Heat-bath dynamics of a binary source with two bits of memory

A doubly infinite stationary sequence of bits continues with a 1 after 00, 01, 10 and 11 with probabilities 3/4, 2/3, 1/2 and 3/4. At rate 1 each site is redrawn given all the others. Bound the generator's gap Δ in equilibrium.

All bounds are rounded outwards (lower ones down, upper ones up), and net rates are rounded down. The percentage width comes from the printed bounds.

Minus the generator is H = Σhᵢ, with projectors hᵢ = 1 − (conditional average over site i). In each context, with a dot for that site, the odds of 0:1 are
1:8 in 00·00
3:8 in 00·01 10·00
1:2 in 00·10 01·00
1:3 in 00·11 11·00
3:2 in 01·01 10·10
4:9 in 01·10
8:27 in 01·11 11·10
9:8 in 10·01
1:1 in 10·11 11·01
16:81 in 11·11

Path coupling gives Δ ≥ κ if a one-site difference between two copies always heals faster, by κ, than it spreads. It spreads to a neighbour at the difference of that neighbour's two flip rates. The worst contexts, one for each net rate:
context | healing rate | spreading rates at offsets −2,−1,1,2 | net
1000·0011 | 1 | 48/187, 2/9, 18/55, 1/4 | −0.0562
0100·0001 | 1 | 4/15, 18/55, 2/9, 48/187 | −0.0729
1100·0011 | 1 | 1/4, 18/55, 18/55, 1/4 | −17/110
0100·0011 | 1 | 4/15, 18/55, 18/55, 1/4 | −113/660
0100·0010 | 1 | 4/15, 18/55, 18/55, 4/15 | −31/165
So it fails.

H² is H plus anticommutators, and only nearby ones can be negative. They obey {hᵢ,hⱼ} ≥ −c(hᵢ + hⱼ), with c the largest canonical correlation below 1 between the two sites, given the rest. The leading cases at each distance, one for each nonzero value:
context | joint weights | c²
00··00 | [[1,8], [8,16]] | 48²/(9·24·9·24) = 4/81
00··01 | [[3,8], [24,16]] | 144²/(11·40·27·24) = 4/55
01··01 | [[9,8], [18,18]] | 18²/(17·36·27·26) = 1/1326
01··10 | [[12,8], [8,27]] | 260²/(20·35·20·35) = 169/1225
01··11 | [[24,24], [16,81]] | 1560²/(48·97·40·105) = 169/1358
10··01 | [[9,24], [24,16]] | 432²/(33·40·33·40) = 324/3025
11··11 | [[16,16], [16,81]] | 1040²/(32·97·32·97) = 4225/37636
00·0·10 | [[3,6], [24,16]] | 96²/(9·40·27·22) = 64/1485
01·0·01 | [[9,24], [18,16]] | 288²/(33·34·27·40) = 64/935
01·0·10 | [[3,6], [6,4]] | 24²/(9·10·9·10) = 16/225
01·0·11 | [[1,3], [2,2]] | 4²/(4·4·3·5) = 1/15
10·0·01 | [[27,72], [72,64]] | 3456²/(99·136·99·136) = 0.0659
10·0·11 | [[3,9], [8,8]] | 48²/(12·16·11·17) = 12/187
11·0·11 | [[1,3], [3,3]] | 6²/(4·6·4·6) = 1/16
So c ≤ 13/35 and 4/15 at distances 1 and 2: H² ≥ (1 − 2Σc)H has coefficient −0.276 and fails.

The transfer matrix on 00, 01, 10, 11 is [[3,9,0,0], [0,0,4,8], [6,6,0,0], [0,0,3,9]]/12. From (4x − 1)(x − 1)(12x² + 3x + 1) = 0 its top eigenvalue is 1, with left vector (2, 3, 3, 8) and right (1, 1, 1, 1). So P(000) = 1/32, P(001) = 3/32, P(010) = 1/16, P(011) = 1/8, P(100) = 3/32, P(101) = 3/32, P(110) = 1/8, P(111) = 3/8.

Upper bounds. A test function Σₓe^(ikx)uₓ gives Δ ≤ f/S, its Dirichlet form over its variance, per site. Below, [w] is 1 where the string w occurs and 0 elsewhere. For u = [11] at k = 0, f sums probability × rate × |change|² over one direction of each move that contributes: 00(1→0)10 1/64 × 1/3 × 1; 00(1→0)11 3/64 × 1/4 × 1; 10(1→0)10 1/64 × 3/5 × 1; 10(1→0)11 3/64 × 1/2 × 1; 01(1→0)00 1/64 × 1/3 × 1; 01(1→0)01 1/64 × 3/5 × 1; 01(1→0)10 3/128 × 4/13 × 4; 01(1→0)11 9/128 × 8/35 × 4; 11(1→0)00 3/64 × 1/4 × 1; 11(1→0)01 3/64 × 1/2 × 1; 11(1→0)10 9/128 × 8/35 × 4; 11(1→0)11 27/128 × 16/97 × 4. S is the Fourier sum of the covariances at all distances. The best few distinct bounds from each length of string, with k the best multiple of π/2 or π/3 for each u:
u | mean | covariance at distance 0, 1, … | k | S | f | Δ ≤
[0] | 5/16 | 55/256, 7/256, −1/256 | 0 | 1663/6144 | 0.192 | 0.710
[00] | 1/8 | 7/64, 1/64, −1/128 | π/2 | 1113/8840 | 0.137 | 1.09
[11] | 1/2 | 1/4, 1/8, 1/32 | 0 | 55/96 | 0.396 | 0.692
[001] | 3/32 | 87/1024, −9/1024, −9/1024 | π/2 | 213/2080 | 0.1265 | 1.24
[111] | 3/8 | 15/64, 9/64, 9/128 | 0 | 357/512 | 0.519 | 0.745
[1111] | 9/32 | 207/1024, 135/1024, 81/1024, 81/2048 | 0 | 5949/8192 | 0.5965 | 0.822
Optimizing u on 3, 4, 5, 7, 9 sites (4, 8, 16, 64, 256 parameters, 0.6 s) gives Δ ≤ 0.6612, 0.66005, 0.65984, 0.65981, 0.65981 at k = 0.

Lower bounds. Let εₘ be the least nonzero level of m consecutive terms with the worst fixed boundary. Terms more than 2 apart commute, so their products are ≥ 0, and ‖h‖ ≤ 1. Squaring the block and adding its translates, as Knabe did, then gives Δ ≥ (mεₘ − 2²)/(m − 2). Gosset and Mozgunov's weights j(m + 1 − j) on the terms give (225/196)(ε₈ − 8/15) at m = 8. A semidefinite program also finds a γ for which H² − γH splits into positive m-term pieces and positive distant products, so Δ ≥ γ.
m | largest matrix | εₘ ≥ | that boundary | Knabe | Gosset–Mozgunov | unknowns in the program | γ | seconds
3 | 8 | 0.6543 | 11…11 | none | none | 96 | 0.6510 | 0.07
4 | 16 | 0.6624 | 11…11 | none | none | 448 | 0.6577 | 0.1
5 | 32 | 0.6583 | 01…10 | none | none | 1920 | 0.65944 | 2
6 | 64 | 0.6586 | 11…11 | none | none | – | not run | 0.04
7 | 128 | 0.6594 | 11…11 | 0.123 | 0.0166 | – | not run | 0.1
8 | 256 | 0.6595 | 11…11 | 0.212 | 0.144 | – | not run | 0.5

So 0.65944 ≤ Δ ≤ 0.65981, a width of 0.056% of the upper bound.